An expectation value from energy bounds for a quadratic-plus-quartic potential on the line

(a) A particle on the line has H = −d²/dx² + V with V = 9x⁴ − x²/2 (ħ²/2m = 1). E₀ is its lowest energy. Enclose ⟨x²⟩₀, the average in the eigenstate of energy E₀.
(b) E₀ is its lowest energy among odd states. The rest is as in (a).

Bounds are rounded outwards (lower ones down, upper ones up). Gaps and percentages come from the rounded numbers as printed.

(a) The ground state has no node, so work among even states. By symmetry all formulas are written for x > 0.

If H + λO ≥ e, then E₀ + λ⟨O⟩₀ ≥ e. With an upper bound on E₀, each sign of λ bounds ⟨O⟩₀ from one side. Here O = x². Take ψ = (1 + 5x²/4)φ with φ = e^(−9x²/4), so that ψ′/φ = −45x³/8 − 2x. Averaging over the normalized φ², ⟨xⁿ⁺²⟩/⟨xⁿ⟩ = (n + 1)/9, so ⟨x²⟩ = 1/9, ⟨x⁴⟩ = 1/27, ⟨x⁶⟩ = 5/243 and ⟨x⁸⟩ = 35/2187. Then
  norm = ⟨25x⁴/16 + 5x²/2 + 1⟩ = 25/432 + 5/18 + 1 = 577/432
  kinetic = ⟨2025x⁶/64 + 45x⁴/2 + 4x²⟩ = 125/192 + 5/6 + 4/9 = 1111/576
  potential = ⟨225x⁸/16 + 695x⁶/32 + 31x⁴/4 − x²/2⟩ = 875/3888 + 3475/7776 + 31/108 − 1/18 = 7025/7776
and E₀ ≤ (1111/576 + 7025/7776)/(577/432) = 44047/20772 < 2.1205. That decimal is used below.

For real W(x), integrating ‖ψ′ + Wψ‖² by parts gives H = A†A + U, with A = d/dx + W and U = V + W′ − W² (W(0) = 0 leaves no boundary term). As A†A ≥ 0, H ≥ inf U, and a number lies under U if the difference can be written with no negative term.

With λ = 8, V becomes 9x⁴ + 15x²/2. For W = 5x²/6 + 19x/6,
  W′ = 5x/3 + 19/6 and W² = 25x⁴/36 + 95x³/18 + 361x²/36
  U = 299x⁴/36 − 95x³/18 − 91x²/36 + 5x/3 + 19/6
  U − 19/6 = 299x⁴/36 − 95x³/18 − 91x²/36 + 5x/3 = x(x − 3/5)²(299x/36 + 125/27) + 8x³/135 + 17x²/450 ≥ 0
so H + 8O ≥ 19/6 > 3.166. Hence ⟨O⟩₀ ≥ (19/6 − 2.1205)/8 = 6277/48000 > 0.130.

With λ = −8, V becomes 9x⁴ − 17x²/2. For W = 2x²,
  W′ = 4x and W² = 4x⁴
  U = 5x⁴ − 17x²/2 + 4x
  U + 3/10 = 5x⁴ − 17x²/2 + 4x + 3/10 = (x − 4/5)²(5x² + 8x + 1/10) + (x − 12/25)² + 7/1250 ≥ 0
so H − 8O ≥ −3/10 = −0.3. Hence ⟨O⟩₀ ≤ (−3/10 − 2.1205)/(−8) = 4841/16000 < 0.303.

So 0.130 ≤ ⟨x²⟩₀ ≤ 0.303, a gap of 75% of the observable's standard deviation (0.231). Numerically (uncertified) ⟨x²⟩₀ ≈ 0.1780. On the same scale the lower bound misses it by 21%, and the upper by 54%.

(b) Writing ψ = xf(|x|) makes f a radial function in 3 dimensions, with ∇²f = f″ + 2f′/x and weight x². Below, x stands for |x|.

Take f = (1 + 4x²/3)φ with φ = e^(−5x²/2), so that f′/φ = −20x³/3 − 7x/3. Averaging over the normalized φ², ⟨xⁿ⁺²⟩/⟨xⁿ⟩ = (n + 3)/10, so ⟨x²⟩ = 3/10, ⟨x⁴⟩ = 3/20, ⟨x⁶⟩ = 21/200 and ⟨x⁸⟩ = 189/2000. Then
  norm = ⟨16x⁴/9 + 8x²/3 + 1⟩ = 4/15 + 4/5 + 1 = 31/15
  kinetic = ⟨400x⁶/9 + 280x⁴/9 + 49x²/9⟩ = 14/3 + 14/3 + 49/30 = 329/30
  potential = ⟨16x⁸ + 208x⁶/9 + 23x⁴/3 − x²/2⟩ = 189/125 + 182/75 + 23/20 − 3/20 = 1852/375
and E₀ ≤ (329/30 + 1852/375)/(31/15) = 11929/1550 < 7.697. That decimal is used below.

For real W(x), integrating ‖f′ + Wf‖² by parts gives H = A†A + U, with A = d/dx + W and U = V + div W − W², where div W = W′ + 2W/x (it is enough to treat f that vanish near x = 0).

With λ = 4, V becomes 9x⁴ + 7x²/2. For W = 15x²/8 + 33x/16 + 7/32,
  div W = 15x/2 + 99/16 + 7/(16x) and W² = 225x⁴/64 + 495x³/64 + 1299x²/256 + 231x/256 + 49/1024
  U = 351x⁴/64 − 495x³/64 − 403x²/256 + 1689x/256 + 6287/1024 + 7/(16x)
  x(U − 369/40) = 351x⁵/64 − 495x⁴/64 − 403x³/256 + 1689x²/256 − 15797x/5120 + 7/16 = (x − 1/3)²[(x − 5/6)²(351x/64 + 65/16) + (x − 745/768)² + 311/65536] + (1/64)(x − 1)² + 29x/15360 + 23/6912 ≥ 0
so H + 4O ≥ 369/40 = 9.225. Hence ⟨O⟩₀ ≥ (369/40 − 7.697)/4 = 191/500 = 0.382.

With λ = −4, V becomes 9x⁴ − 9x²/2. For W = 7x²/3 + 2x/3 + 1/4,
  div W = 28x/3 + 2 + 1/(2x) and W² = 49x⁴/9 + 28x³/9 + 29x²/18 + x/3 + 1/16
  U = 32x⁴/9 − 28x³/9 − 55x²/9 + 9x + 31/16 + 1/(2x)
  x(U − 17/3) = 32x⁵/9 − 28x⁴/9 − 55x³/9 + 9x² − 179x/48 + 1/2 = (x − 7/8)²[(x − 1/3)²(32x/9 + 887/4104) + (2401/456)(x − 1067/3087)²] + 27x²/784 + 67x/8064 ≥ 0
so H − 4O ≥ 17/3 > 5.666. Hence ⟨O⟩₀ ≤ (17/3 − 7.697)/(−4) = 6091/12000 < 0.508.

So 0.382 ≤ ⟨x²⟩₀ ≤ 0.508, a gap of 38% of the observable's standard deviation (0.328). Numerically (uncertified) ⟨x²⟩₀ ≈ 0.4399. On the same scale the lower bound misses it by 18%, and the upper by 21%.